Seven neutrons in the 0j15/2 shell with pairing and a hexadecapole force: bounds on the lowest I = 5/2 level

Seven neutrons occupy one j = 15/2 orbit, a finite basis of 16 states. In MeV,
H = −3 n₀ − 0.56 n₂ + 0.11 n₄ + 0.44 n₆ + 0.16 n₈ − 0.34 n₁₀ − 0.16 n₁₂ + 0.47 n₁₄,
where n_J counts the pairs of angular momentum J = 0, 2, …, 14. The pair energies are those of a hexadecapole–hexadecapole attraction, rounded, with a further 2 MeV of attraction for J = 0. Bound E, the lowest of the 13 levels with total spin I = 5/2.

Bounds are rounded outwards (lower ones down, upper ones up), and the certificate's collected terms down. Gaps and percentages come from the printed numbers.

⟨H⟩ depends only on the mean n_J ≥ 0, so minimizing it under any conditions that every state obeys bounds E from below. There are 7·6/2 = 21 pairs, so E ≥ 21·(−3) = −63. Written as a sum over pairs, I² fixes X = 6 n₂ + 20 n₄ + 42 n₆ + 72 n₈ + 110 n₁₀ + 156 n₁₂ + 210 n₁₄ at I(I + 1) + 7·5·j(j + 1) = 35/4 + 8925/4 = 2240. These sum rules give −25.99, at n₀ = 31/3 and n₁₄ = 32/3.

The square of the rank-k multipole operator (k = 2, …, 15) can't be negative. Recoupled into pairs, it is G_k = 7 + 2 Σ R_k(J) n_J ≥ 0, with R_k(J) = −16{15/2 15/2 J; 15/2 15/2 k} (a 6j symbol). With v particles unpaired (the seniority), the quasi-spin Casimir gives n₀ = (7 − v)(11 − v)/32. The levels divide into 1 with v = 3, 5 with v = 5 and 7 with v = 7, so n₀ ≤ 1.

Of these 15 inequalities the minimum violates eight. Each step imposes the violated one that raises the bound most. Only the closest runners-up are named, and bounds come from the unrounded minima.
1. Imposing n₀ ≤ 1 gives E ≥ −9.65, at n₀ = 1, n₁₀ = 440/23 and n₁₂ = 20/23. In its place, G₉ (which was −14) would give −13.65, G₁₅ (which was −14) would give −15.21 and G₃ (which was −20) would give −15.77.
2. G₁₀ = 7 + (1560090 n₀ − 747270 n₂ + 527850 n₄ − 449190 n₆ + 474810 n₈ − 515014 n₁₀ − 244902 n₁₂ − 12054 n₁₄)/780045 is −3.90 there. Imposing G₁₀ ≥ 0 gives E ≥ −8.13, at n₀ = 1, n₂ ≈ 5.26, n₄ ≈ 0.672 and n₁₂ ≈ 14.07. In its place, G₂ (which was −10) would give −9.00, G₁₁ (which was −7.1) would give −9.17 and G₅ (which was −1.8) would give −9.50.
3. G₃ = 7 − (881790 n₀ + 642694 n₂ + 194470 n₄ − 236642 n₆ − 400722 n₈ − 164970 n₁₀ + 294294 n₁₂ + 248430 n₁₄)/440895 is −12.4 there. Imposing G₃ ≥ 0 gives E ≥ −8.10, at n₀ = 1, n₂ ≈ 1.73, n₄ ≈ 1.52, n₁₀ ≈ 9.00 and n₁₂ ≈ 7.75. In its place, G₁₅ (which was −2.6) would give −8.11.
4. G₂ = 7 + (3570 n₀ + 3074 n₂ + 2010 n₄ + 602 n₆ − 798 n₈ − 1710 n₁₀ − 1526 n₁₂ + 490 n₁₄)/1785 is −1.56 there. Imposing G₂ ≥ 0 gives E ≥ −7.73, at n₀ = 1, n₂ ≈ 2.00, n₄ ≈ 1.50, n₁₀ ≈ 9.13, n₁₂ ≈ 6.56 and n₁₄ ≈ 0.810. In its place, G₁₁ (which was −0.97) would give −8.09.
5. G₁₁ ≈ 7 − 2 n₀ + 1.0073 n₂ − 0.7545 n₄ + 0.5643 n₆ − 0.1978 n₈ − 0.6286 n₁₀ − 0.1167 n₁₂ − 0.0035 n₁₄ is −0.62 there. Imposing G₁₁ ≥ 0 gives E ≥ −7.73, at n₀ = 1, n₂ ≈ 2.210, n₄ ≈ 1.136, n₈ ≈ 0.4043, n₁₀ ≈ 8.755, n₁₂ ≈ 6.707 and n₁₄ ≈ 0.7890.
Now all 15 hold. For a certificate, subtract the conditions with rounded multipliers, collect terms, and give all 21 pairs the lowest coefficient:
H ≥ H − 3.449 (1 − n₀) − 0.3592 G₁₀ − 0.1641 G₃ − 0.2386 G₂ − 0.001662 G₁₁ − 0.004372 (X − 2240)
≥ 0.9993 − 0.4151 n₀ − 0.4155 n₂ − 0.4156 n₄ + 0.2937 n₆ − 0.4156 n₈ − 0.4156 n₁₀ − 0.4156 n₁₂ − 0.4156 n₁₄
≥ 0.9993 − 21·0.4156 ≥ −7.73.
Leaving out one group at a time, the linear program falls to −9.24 without seniority, to −9.17 without the even-rank G_k and to −8.12 without the odd-rank G_k.

Trial states in this sector bound E from above. The one of seniority 3, with n_J ≈ 1.00, 0.79, 1.24, 2.86, 4.06, 2.89, 4.33, 3.83, gives E ≤ −1.27. One of greatest G₂, with n_J ≈ 0.15, 1.81, 2.64, 2.93, 2.84, 2.27, 2.87, 5.48, gives E ≤ 1.91. The best I = 5/2 vector in 454 determinants (90 ms), with n_J ≈ 0.49, 1.50, 1.29, 1.88, 2.94, 4.60, 6.21, 2.10, gives E ≤ −2.43. The best vector's excess of 5.30 MeV over −7.73 comes from the certificate's terms (multiplier times value in the unrounded state), led by 3.449·0.514 for (1 − n₀) (33%), 0.7093·1.88 for n₆ (25%), 0.3592·3.10 for G₁₀ (21%), 0.1641·3.35 for G₃ (10%) and 0.2386·2.20 for G₂ (10%). The other 1% is rounding and smaller terms.

For O of the form a†a†a† (T1) or a†a†a (T2), the three-body terms of O†O + OO† ≥ 0 cancel, which leaves 40 matrix conditions on the n_J, of size ≤ 8. Step 5 violates 27, above all T1 at rank 3/2. That one implies −14 n₀ − 14 n₂ − 14 n₄ + 39 n₆ + 121 n₈ − 14 n₁₀ − 14 n₁₂ − 14 n₁₄ ≥ 0, where step 5 has −239, and this cut alone gives −7.45. With all 40, a minimum (uncertified) has n_J ≈ 1.00, 2.10, 0.95, 0.67, 2.20, 6.23, 5.79, 2.06.
conditions | E ≥ | gap | time
sum rules | −25.99 | 673% | <1 ms
linear program | −7.73 | 151% | 2 ms
+ T1 | −5.61 | 91% | 30 ms
+ T2 | −5.51 | 88% | 80 ms
Gaps to the upper bound are shares of the 3.50 MeV of binding below 1.07, the mean energy of all states. So −5.51 ≤ E ≤ −2.43 MeV, with the lower bound from the T2 row, whose own certificate isn't printed.

Nearby spins have these numbers of levels, two lower bounds and upper bound.
I | levels | linear program | + T1, T2 | E ≤
1/2 | 4 | −5.61 | −3.99 | −0.83
3/2 | 10 | −7.75 | −5.53 | −1.76
5/2 | 13 | −7.73 | −5.51 | −2.43
7/2 | 17 | −7.70 | −5.48 | −2.93
9/2 | 21 | −7.66 | −5.44 | −3.25
11/2 | 24 | −7.61 | −5.40 | −2.44
13/2 | 25 | −7.56 | −5.35 | −3.73
15/2 | 29 | −8.87 | −6.47 | −5.01
The ground state lies at or below −5.01. Run on all 31 possible spins, listed or not, the linear program leaves I = 1/2, 3/2, 5/2, 7/2, 9/2, 11/2, 13/2, 15/2, 17/2, 19/2, 21/2, 23/2, 25/2, 27/2, 29/2, 31/2, 33/2, 35/2 or 39/2 for it, the least bound among the rest being −4.04 at I = 37/2. Adding T1 and T2 leaves 3/2 ≤ I ≤ 21/2, the least bound among the rest being −4.90 at I = 23/2.